A sum of squares for two coupled anharmonic coordinates

(a) A particle in two dimensions has H = −∇² + V with V = 9x⁴ + y⁴/4 − 4x² − xy/2 + 9y² (ħ²/2m = 1). E₀ is its lowest energy. Enclose E₀ between a sum of squares and a Gaussian.
(b) As in (a), with V = 9x⁴ + y⁴/2 − 4x² − xy/2 + 9y².
(c) As in (a), with V = 9x⁴ + 2y⁴ − 4x² − xy/2 + 9y².

Bounds are rounded outwards (lower ones down, upper ones up). Gaps and percentages come from the rounded numbers as printed.

(a) For any real vector field W, H = ΣAᵢ†Aᵢ + U with Aᵢ = ∂ᵢ + Wᵢ and U = V + div W − |W|². So E₀ ≥ min U.

W = (2x, 2y) has div W = 4 and |W|² = 4x² + 4y², so
  U = 9x⁴ + y⁴/4 − 8x² − xy/2 + 5y² + 4
    = 9(x² − y²/9 − 4/9)² + (5/36)(y² + 2/5)² + 2(xy − 1/8)² + 4y² + 347/160
and E₀ ≥ 347/160 > 2.16.

W = (x, 3y) has div W = 4 and |W|² = x² + 9y², so
  U = 9x⁴ + y⁴/4 − 5x² − xy/2 + 4
    = 9(x² − y²/18 − 5/18)² + (2/9)(y² − 5/8)² + (xy − 1/4)² + 101/32
and E₀ ≥ 101/32 > 3.15.

W = (4x/3 − y/15, 3y − x/15) has div W = 13/3 and |W|² = 401x²/225 − 26xy/45 + 2026y²/225, so
  U = 9x⁴ + y⁴/4 − 1301x²/225 + 7xy/90 − y²/225 + 13/3
    = 9(x² − y²/36 − 1301/4050)² + (35/144)(y² − 382/1125)² + (1/2)(xy + 7/90)² + 84339/25000
and E₀ ≥ 84339/25000 > 3.37.

Upper bound. Let ψ² be Gaussian with covariance C = [[α, κ], [κ, β]] and mean 0, so that its kinetic energy is tr C⁻¹/4. Here ⟨V⟩ = 27α² + 3β²/4 − 4α − κ/2 + 9β. With α = 1/5, β = 1/5 and κ = 0, E₀ ≤ (5/4 + 5/4) + (27/25 + 3/100 − 4/5 + 9/5) = 461/100 = 4.61.

So 3.37 ≤ E₀ ≤ 4.61, a gap of 25% of the zero-point energy (4.90). Numerically (uncertified) E₀ ≈ 4.458. On the same scale the lower bounds 2.16, 3.15 and 3.37 miss it by 47%, 27% and 22%, and the upper by 3.1%.

(b) W = (2x, 2y) has div W = 4 and |W|² = 4x² + 4y², so
  U = 9x⁴ + y⁴/2 − 8x² − xy/2 + 5y² + 4
    = 9(x² − y²/9 − 4/9)² + (7/18)(y² + 1/7)² + 2(xy − 1/8)² + 4y² + 489/224
and E₀ ≥ 489/224 > 2.18.

W = (x, 3y) has div W = 4 and |W|² = x² + 9y², so
  U = 9x⁴ + y⁴/2 − 5x² − xy/2 + 4
    = 9(x² − y²/18 − 5/18)² + (17/36)(y² − 5/17)² + (xy − 1/4)² + 871/272
and E₀ ≥ 871/272 > 3.20.

W = (5x/3 − y/15, 3y − x/15) has div W = 14/3 and |W|² = 626x²/225 − 28xy/45 + 2026y²/225, so
  U = 9x⁴ + y⁴/2 − 1526x²/225 + 11xy/90 − y²/225 + 14/3
    = 9(x² − y²/36 − 763/2025)² + (71/144)(y² − 44/225)² + (1/2)(xy + 11/90)² + 272371/81000
and E₀ ≥ 272371/81000 > 3.36.

Upper bound. Here ⟨V⟩ = 27α² + 3β²/2 − 4α − κ/2 + 9β. With α = 1/6, β = 1/6 and κ = 0, E₀ ≤ (3/2 + 3/2) + (3/4 + 1/24 − 2/3 + 3/2) = 37/8 < 4.63.

So 3.36 ≤ E₀ ≤ 4.63, a gap of 26% of the zero-point energy (4.92). Numerically (uncertified) E₀ ≈ 4.478. On the same scale the lower bounds 2.18, 3.20 and 3.36 miss it by 47%, 26% and 23%, and the upper by 3.1%.

(c) W = (2x, 2y) has div W = 4 and |W|² = 4x² + 4y², so
  U = 9x⁴ + 2y⁴ − 8x² − xy/2 + 5y² + 4
    = 9(x² − y²/18 − 4/9)² + (71/36)(y² − 8/71)² + (xy − 1/4)² + 5y² + 2425/1136
and E₀ ≥ 2425/1136 > 2.13.

W = (x, 3y) has div W = 4 and |W|² = x² + 9y², so
  U = 9x⁴ + 2y⁴ − 5x² − xy/2 + 4
    = 9(x² − y²/18 − 5/18)² + (71/36)(y² − 5/71)² + (xy − 1/4)² + 3673/1136
and E₀ ≥ 3673/1136 > 3.23.

Upper bound. Here ⟨V⟩ = 27α² + 6β² − 4α − κ/2 + 9β. With α = 1/5, β = 3/20 and κ = 0, E₀ ≤ (5/4 + 5/3) + (27/25 + 27/200 − 4/5 + 27/20) = 2809/600 < 4.69.

So 3.23 ≤ E₀ ≤ 4.69, a gap of 29% of the zero-point energy (5.03). Numerically (uncertified) E₀ ≈ 4.587. On the same scale the lower bounds 2.13 and 3.23 miss it by 49% and 27%, and the upper by 2.0%.